A lower bound from overlapping impurity models for a C₁₄H₁₄ hydrocarbon with one hexagon in the Hubbard model

The molecule is C₁₄H₁₄, with the SMILES C=CC=CC(=C)C(=C)c1ccccc1. Its 14 carbons, numbered in that order, have one π orbital each, and the 14 bonds are 1–2–3–4–5–6, 7–8, 9–10–11–12–13–14, 5–7, 7–9 and 9–14. The Hamiltonian is H = −Σ tᵢⱼhᵢⱼ + U Σ nᵢ↑nᵢ↓, where hᵢⱼ = Σσ (c†ᵢσ cⱼσ + h.c.) hops along a bond. The hopping tᵢⱼ is 1.1 on 1–2, 3–4, 5–6 and 7–8, 0.9 on 2–3, 4–5, 5–7 and 7–9, and 1 on the other bonds, with U = 1.5.

We bound E₀, the lowest energy of this finite lattice model with 14 π electrons, by writing H as small impurity models plus free electrons.

Bounds are rounded outwards (lower ones down, upper ones up, after a tiny safety margin that can shift even round values). Gaps and their percentages come from the printed numbers.

The Hückel levels are ±2.217, ±1.895, ±1.556, ±1.155, ±1, ±0.735 and ±0.528, so 14 free electrons close a shell below a gap of 1.056. The best determinant found gives −12.921 and a matrix-product state of bond dimension 320 gives E₀ ≤ −13.541. The difference, 0.620, serves as the correlation energy.

Let P be the spin-summed density matrix of free electrons at a temperature τ. For τ = 0.3, the best of seven tried for single atoms, the chemical potential is 0.00 and the occupations, each rounded from its full value, are over 1.99 (×2), 1.99, 1.96, 1.93, 1.84, 1.71, 0.29, 0.16, 0.07, 0.04, 0.01 and under 0.01 (×2). In P, atom i is tied to just one other orbital, its bath fᵢ ∝ Σ Pᵢⱼcⱼ over j ≠ i. Since 1.5n↑n↓ = 0.75(n − 1)² + 0.75(n − 1), we take from H, for each atom, the two-orbital piece 0.75(nᵢ − 1)² − vΣσ(c†ᵢσfᵢσ + h.c.), with fᵢ normalized. What remains has no interaction, and the lowest energies of all the parts add up to a lower bound, although the fᵢ overlap. A piece's lowest energy is 0.375 − √(0.140625 + 4v²). Below, fᵢ is row i of 100P, rounded and without its smallest entries, for the first of the equivalent atoms; v is tuned; and the slack is the piece's mean in the symmetry-averaged trial state less its bound.

atoms | fᵢ ∝ | v | energy ≥ | slack
1 | 84c₂ − 23c₄ + 9c₆ + 3c₇ | 0.3 | −0.3326 | 0.028
2 | 84c₁ + 45c₃ − 8c₅ + 3c₈ | 0.55 | −0.7872 | 0.019
3 | 76c₄ + 45c₂ − 21c₆ − 7c₇ | 0.37 | −0.4546 | 0.036
4 | 76c₃ + 42c₅ − 23c₁ − 9c₈ − 3c₉ | 0.37 | −0.4546 | 0.034
5 | 77c₆ + 42c₄ + 36c₇ − 8c₂ − 5c₁₀ − 5c₁₄ + 3c₁₂ | 0.61 | −0.9014 | 0.029
6 | 77c₅ − 21c₃ − 21c₈ + 9c₁ − 7c₉ | 0.22 | −0.2032 | 0.052
7 | 79c₈ + 37c₉ + 36c₅ − 7c₃ − 5c₁₁ − 5c₁₃ + 3c₁ | 0.6 | −0.8823 | 0.026
8 | 79c₇ − 21c₆ − 15c₁₀ − 15c₁₄ + 10c₁₂ − 9c₄ + 3c₂ | 0.22 | −0.2032 | 0.051
9 | 59c₁₀ + 59c₁₄ + 37c₇ − 26c₁₂ − 7c₆ − 3c₄ | 0.47 | −0.6371 | 0.034
10, 14 | 65c₁₁ + 59c₉ − 28c₁₃ − 15c₈ − 5c₅ | 0.45 | −0.6001 | 0.028
11, 13 | 65c₁₀ + 64c₁₂ − 28c₁₄ − 5c₇ | 0.57 | −0.8251 | 0.020
12 | 64c₁₁ + 64c₁₃ − 26c₉ + 10c₈ + 3c₅ | 0.39 | −0.4905 | 0.035

The 14 pieces add up to at least −8.1971. H's one-body matrix less theirs has eigenvalues e = ±1.1909, ±0.9168, ±0.5849, ±0.2672, ±0.0185, ±0.0024 and ±0.0009, and the remainder is Σ e(n − 1) over those orbitals. With 14 electrons Σ e(n − 1) is at least −5.964, so E₀ ≥ −5.964 − 8.1971 = −14.1611. The 14 pieces' slacks add up to 0.440, which is 71% of the 0.6201 between this and the upper bound. The pieces take so much hopping that the gap at the Fermi level shrinks from 1.056 to almost nothing in the remainder.

With P unrounded, τ sets how far the baths reach. A piece can also be a bond with its baths (orthogonalized to it and each other), any one-body terms and tuned shares of U. Each bound is found and verified in about 0.2 s for atoms and 0.8 s for bonds, and gaps are shares of the correlation energy.

τ | neighbours' share of Σ Pᵢⱼ², i ≠ j | E₀ ≥ from 14 atoms | gap | E₀ ≥ from 14 bonds | gap
0.1 | 88% | −14.275 | 118% | −13.692 | 24%
0.2 | 90% | −14.202 | 107% | −13.702 | 26%
0.3 | 92% | −14.140 | 97% | −13.710 | 27%
0.5 | 96% | −14.178 | 103% | −13.697 | 25%
0.7 | 98% | −14.322 | 126% | −13.688 | 24%
1 | 99% | −14.541 | 161% | −13.725 | 30%
2 | 99.9% | −14.820 | 206% | −13.799 | 42%

At τ = 0.7, the 17 connected triples with their baths (up to six orbitals, 29 s) give E₀ ≥ −13.605, a gap of 10%. Without baths, the bounds and gaps are −18.172 (747%) for atoms, −16.342 (452%) for bonds, −14.767 (198%) for triples and −13.901 (58%) for connected sets of four. At best, −13.605 ≤ E₀ ≤ −13.541. At other U, the best of those temperatures give:

U | best determinant | E₀ ≤ | τ | E₀ ≥ from atoms | gap | τ | E₀ ≥ from bonds | gap
0.5 | −16.4213 | −16.4903 | 0.2 | −16.5826 | 134% | 0.1 | −16.5077 | 25%
1 | −14.671 | −14.947 | 0.3 | −15.263 | 114% | 0.1 | −15.016 | 25%
2 | −11.180 | −12.270 | 0.5 | −13.150 | 81% | 0.7 | −12.475 | 19%
4 | −6.583 | −8.446 | 1 | −10.081 | 88% | 1 | −8.802 | 19%
8 | −3.459 | −4.815 | 2 | −6.412 | 118% | 2 | −5.138 | 24%